Ising network of six spins with a mode that reaches three spins

With Pauli matrices X, Y, Z, and no cut-off on the quanta, whose energy is the unit,
H = h + a†a + gV(a + a†), g = 0.8,
h = 0.5(X₁ + X₂ + X₃ + X₄ + X₅ + X₆) + Z₁Z₂ + Z₂Z₃ + Z₂Z₄ + Z₂Z₅ + Z₃Z₄ + Z₃Z₅ + Z₄Z₅ + Z₅Z₆,
V = Z₃ + Z₅ + Z₆.
Enclose the lowest energy E.

Bounds are rounded outwards (lower ones down, upper ones up). Gaps come from the printed numbers.

h has the lowest level −4.964. With |A|² = A†A, dropping |a + gV|² leaves h − 0.64V² ≥ −8.243, where
V² = 3 + 2(Z₃Z₅ + Z₃Z₆ + Z₅Z₆).
The bound ignores the commutators
C = [h, V] = −i(Y₃ + Y₅ + Y₆),
D = [V, C] = −2(X₃ + X₅ + X₆),
C†C = 3 + 2(Y₃Y₅ + Y₃Y₆ + Y₅Y₆).

Eigenstates have ⟨[H, Va]⟩ = ⟨(C − V)a − gV²⟩ = 0. Adding cg times this and its adjoint turns the square into |a + g(1 − c)V − gcC|², and leaves h − g²[(1 + c²)V² − c(1 − c)D + c²C†C]. Its lowest level, a lower bound on E for any c, is at least −8.228 at c = 0.02, −8.224 at 0.03, −8.220 at 0.05, −8.244 at 0.1 and −8.314 at 0.15 (near the best of eleven values tried, 10 ms in all). For c = 0.05 the operator is
h − 0.6416V² + 0.0304D − 0.0016C†C = −1.9296 + 0.5(X₁ + X₂ + X₄) + 0.4392(X₃ + X₅ + X₆) + Z₁Z₂ + Z₂Z₃ + Z₂Z₄ + Z₂Z₅ + Z₃Z₄ + Z₄Z₅ − 0.0032(Y₃Y₅ + Y₃Y₆ + Y₅Y₆) − 0.2832(Z₃Z₅ + Z₅Z₆) − 1.2832Z₃Z₆.

The adiabatic bound works with the coordinate q = (a + a†)/2 instead. The zero-point energy of an oscillator of frequency κ gives a†a ≥ (1 − κ²)q² − (1 − κ)/2, and what is left can be minimized at each q. The lowest level of h + 1.6qV is concave in q, so it lies above its chords, and its slope is at most 4.8 in size. At q = 0, ±0.4, …, ±2.8 it is at least −4.965, −5.468, −6.619, −8.313, −10.154, −12.034, −13.93, −15.833. With κ = 0.05 the worst piece is −2.554 − 4.74q + 0.9975q² − 0.475, at q ≈ 2.376, so E ≥ −8.660. A finer and wider grid gives −8.660 at κ = 0.05, and a coherent state at q = 2.4 gives E ≤ −8.169.

Ritz gives −5.402 with 1 quantum, −5.897 with 2, −6.967 with 4, −7.935 with 8 and −8.17544 with 16. From below, E ≥ x if every 64×64 pivot Fₙ = h + n − x − (n + 1)g²VFₙ₊₁⁻¹V is positive, where a completed square shows Fₙ ≥ n/2 for large n. With that and Ritz at 40 quanta, E is in [−8.1761152, −8.1761151] (0.1 s). Relative to the shift from h's level (≈ 3.21) the gaps are 2.1% (square), 1.4% (commutator) and 15% (adiabatic).

uncertified means | h | V² | D | C†C
lowest level at c = 0 | −2.73 | 8.62 | 1.45 | 2.78
at c = 0.05 | −2.66 | 8.71 | 1.26 | 2.82
Ritz state, with ⟨a†a⟩ ≈ 5.6 | −2.55 | 8.85 | 0.89 | 3.01

As g varies, with the lower bounds on the left:
g | square | commutator (c) | adiabatic (κ) | E | coherent state
0.2 | −5.021 | −5.006 (0.2) | −5.043 (0.85) | [−4.994, −4.993] | −4.964
0.4 | −5.227 | −5.159 (0.2) | −5.257 (0.55) | [−5.102, −5.101] | −4.973
0.6 | −6.009 | −5.938 (0.1) | −6.242 (0.1) | [−5.811, −5.810] | −5.762
0.8 | −8.243 | −8.220 (0.05) | −8.660 (0.05) | [−8.177, −8.176] | −8.169
1.2 | −15.333 | −15.325 (0.02) | −15.809 (0) | [−15.310, −15.309] | −15.299
1.6 | −25.382 | −25.378 (0.01) | −25.869 (0) | [−25.370, −25.369] | −25.366